Casimir bounds for spins 2 on an 11-site fragment of the honeycomb lattice

All 11 sites have spin s = 2. H = Σ J Sᵢ·Sⱼ over 10 bonds:
J = 1 on 1–2, 1–3, 3–4, 4–5, 4–7, 5–8, 6–7, 6–10, 8–9, 10–11
Bound E₀, the lowest of its 4.9×10⁷ energies, by splitting H into solvable pieces.

Bounds are rounded outwards (lower ones down, upper ones up). Gaps, the slack and its shares come from the printed numbers.

If H is a sum of pieces, E₀ is at least the sum of their lowest eigenvalues. S(A) sums the spins on the sites A, so S(A)² = Σ s(s+1) + 2Σ Sᵢ·Sⱼ. Two such spins of sizes a and b, coupled to c (written a ⊗ b → c), have S(A)·S(B) = [c(c+1) − a(a+1) − b(b+1)]/2. Images are under (1 8)(2 9)(3 5).

Minimizing each bond, E₀ ≥ −10×2×(2 + 1) = −60. That would need S₄·S(3,5,7) = −3×6 = −18, below its minimum −14.

A star is a site with some of its neighbours. A linear program shares the couplings among stars:
  S₄·S(3,5,7) ≥ −2×(6 + 1) = −14
  S₁·S(2,3) ≥ −2×(4 + 1) = −10; likewise S₈·S(5,9)
  S₁₀·S(6,11) ≥ −2×(4 + 1) = −10
  S₆·S₇ ≥ −2×(2 + 1) = −6
So E₀ ≥ −14 − 2×10 − 10 − 6 = −50.

Any state's mean energy bounds E₀ from above. A collinear state with 2, 3, 5, 7, 9, 10 down satisfies every bond and gives −10×4 = −40. In a coupled state Sᵢ acts as gᵢS(A) (projection theorem), with g = 1 at first. Joining A to B adds the energy K times the product S(A)·S(B), where K = Σ J gᵢgⱼ over the bonds between them:
  Align S(2,3) to 4: g = 1/2.
  Align S(5,9) to 4: g = 1/2.
  Align S(6,11) to 4: g = 1/2.
  S₁ with S(2,3), 2 ⊗ 4 → 2: product (6 − 6 − 20)/2 = −10, K = 2×1×(1/2) = 1, energy −10; g scales by (6 − 10)/6 = −2/3 and 5/3.
  S(5,9) with S₈, 4 ⊗ 2 → 2: product (6 − 20 − 6)/2 = −10, K = 2×1×(1/2) = 1, energy −10; g scales by (20 − 10)/6 = 5/3 and −2/3.
  S(5,8,9) with S₇, 2 ⊗ 2 → 4: product (20 − 6 − 6)/2 = 4, K = 0, energy 0; g scales by 1/2 and 1/2.
  S(1,2,3) with S(5,7,8,9), 2 ⊗ 4 → 6: product (42 − 6 − 20)/2 = 8, K = 0, energy 0; g scales by (6 + 8)/42 = 1/3 and 2/3.
  S(1,2,3,5,7,8,9) with S₄, 6 ⊗ 2 → 4: product (20 − 42 − 6)/2 = −14, K = 2×1×(5/18) + 1×(1/3) = 8/9, energy −112/9; g scales by (42 − 14)/20 = 7/5 and −2/5.
  S(6,11) with S₁₀, 4 ⊗ 2 → 2: product (6 − 20 − 6)/2 = −10, K = 2×1×(1/2) = 1, energy −10; g scales by (20 − 10)/6 = 5/3 and −2/3.
  S(1…5,7,8,9) with S(6,10,11), 4 ⊗ 2 → 2: product (6 − 20 − 6)/2 = −10, K = 1×(7/15)×(5/6) = 7/18, energy −35/9.
So E₀ ≤ −3×10 − 112/9 − 35/9 = −139/3, with S = 2.

method | certified E₀ | relative gap to −47.778
10 bonds | ≥ −60.000 | 26%
+ 11 stars | ≥ −50.000 | 4.7%
+ mixtures of S(A)², S(B)², S(A)·S(B) on pairs, ≤ 6 connected sites, stars or bicliques (0.5 s) | ≥ −50.000 | 4.7%
SDP, ⟨O†O⟩ ≥ 0 for O linear in the spins (34 moments, <0.1 s) | ≥ −60.001 | 26%
SDP, O quadratic (860 moments, 0.9 s) | ≥ −47.936 | 0.33%
collinear | ≤ −40.000 | 16%
coupled | ≤ −46.333 | 3.0%
matrix-product state (80 multiplets kept, S = 2, 2 s) | ≤ −47.778 | 0

Uncertified ⟨Sᵢ·Sⱼ⟩, averaged over images, in the matrix-product state (coupled state in brackets): −5.17 (−5.00) on 1–2, −4.66 (−5.00) on 1–3, −4.49 (−3.89) on 3–4, −4.40 (−4.67) on 4–7, −4.91 (−3.89) on 6–7, −4.58 (−5.00) on 6–10, −5.25 (−5.00) on 10–11. The last split's slack, −47.778 + 50 = 2.222, divides among its pieces by how far their means in that state (from unrounded correlations) exceed their minima:
piece | mean | minimum | share with images
S₆·S₇ | −4.91 | −6 | 49%
S₄·S(3,5,7) | −13.38 | −14 | 28%
S₁·S(2,3) | −9.827 | −10 | 16%
S₁₀·S(6,11) | −9.83 | −10 | 8%
Rounding makes the shares total 101%.